Diffusion coefficient of an exclusion process with neighbour-dependent hopping

Each site of an infinite chain is empty (0) or holds a particle (1). Strings of adjacent sites change at these rates:
0100 ⇌ 0010: 10 both ways
0101 ⇌ 0011: 2 both ways
1100 ⇌ 1010: 2 both ways
1101 ⇌ 1011: 1 both ways
In equilibrium the sites are independent, and 0, 1 have probabilities 3/4, 1/4. Particles are conserved, so there is no gap: if nothing else is conserved, hydrodynamics predicts that a wave of small wave number k relaxes at the rate Dk². Bound the Green–Kubo coefficient D.

Bounds are rounded outwards (lower ones down, upper ones up). Percentages come from the printed bounds, and the one after “at least” is rounded down.

The density is 1/4, and the particle number's variance per site is χ = 3/16. By the Varadhan–Spohn formula, Dχ is the infimum of ΣPc(d + δG)². The sum is over the forward moves, of probability P, rate c and particle displacement d, and δG is the change in any weighted count G of local patterns. G = 0 gives Dχ ≤ (27/256)(10) + (9/256)(2) + (9/256)(2) + (3/256) = 309/256, so D ≤ 103/16.

Upper bounds. Let N count a pattern, with * for any site. Scaling one count optimally removes b²/A, where b = ΣPc·d·δG and A = ΣPc·δG². For G = N(1*11) − N(11*1), the flux Pc, in units of 1/65536, splits by (d, δG) as (1, −1): 3780, (1, 0): 66009, (1, 1): 8802, (1, 2): 513. The distinct gains from a pattern of up to 4 sites that contains no 0, alone or less its mirror image:
G | b | A | D ≤
N(1*11) | 189/4096 | 873/8192 | 6.331
N(1*11) − N(11*1) | 189/2048 | 0.2233 | 6.235

Lower bounds. Take other reversible rates a, of either sign, on the same moves, such that forward minus backward rates in a window equal h(window less its last site) − h(window less its first). Then ΣPa·δG = 0 for every G, and Cauchy–Schwarz gives Dχ ≥ (ΣPad)²/Σ(Pa²/c).
With each rule padded to 4 sites, take a = 7 for 0100→0010, 3 for 0101→0011, 3 for 1100→1010, −1 for 1101→1011. Then h = 7[*1*] − 4[*11] + 4[1*1] − 4[11*], where brackets test a pattern. So Dχ ≥ (15/16)²/(2163/2560), and D ≥ 5.547.
With each rule padded to 6 sites, take a = 13 for 001000→000100, 11 for 001001→000101, 11 for 101000→100100, 9 for 101001→100101, 4 for 001010→000110, 6 for 001011→000111, 2 for 101010→100110, 4 for 101011→100111, 4 for 011000→010100, 2 for 011001→010101, 6 for 111000→110100, 4 for 111001→110101, −1 for 011010→010110, 1 for 011011→010111, 1 for 111010→110110, 3 for 111011→110111. Then h = 13[**1**] − 2[**1*1] − 9[**11*] + 4[**111] + 2[*1**1] + 7[*1*1*] − 4[*1*11] − 9[*11**] + 4[*111*] + 2[1**1*] − 2[1*1**] − 4[11*1*] + 4[111**]. So Dχ ≥ (99/64)²/(2.1674), and D ≥ 5.888.

Optimizing over all patterns, or all such rates, within a window:
sites | independent choices of a | D ≥ | D ≤ | seconds
2 | – | – | 6.438 | <0.01
3 | – | – | 6.438 | <0.01
4 | 2 | 5.548 | 6.235 | <0.01
5 | – | – | 6.182 | 0.01
6 | 4 | 5.892 | 6.165 | 0.04
7 | – | – | 6.159 | 0.1
8 | 10 | 6.094 | 6.157 | 0.9
10 | 32 | 6.132 | – | 2

So 6.132 ≤ D ≤ 6.157, a width of 0.41% of the upper bound. The uncorrelated estimate G = 0 is too high by at least 4.5%. With the same rates at other densities (a on 8 sites, G on 7):
density | bound from G = 0 | D ≥ | D ≤
1/28 | 9.438 | 9.422 | 9.427
1/10 | 8.470 | 8.377 | 8.400
1/2 | 3.750 | 3.294 | 3.346
3/4 | 1.938 | 1.749 | 1.759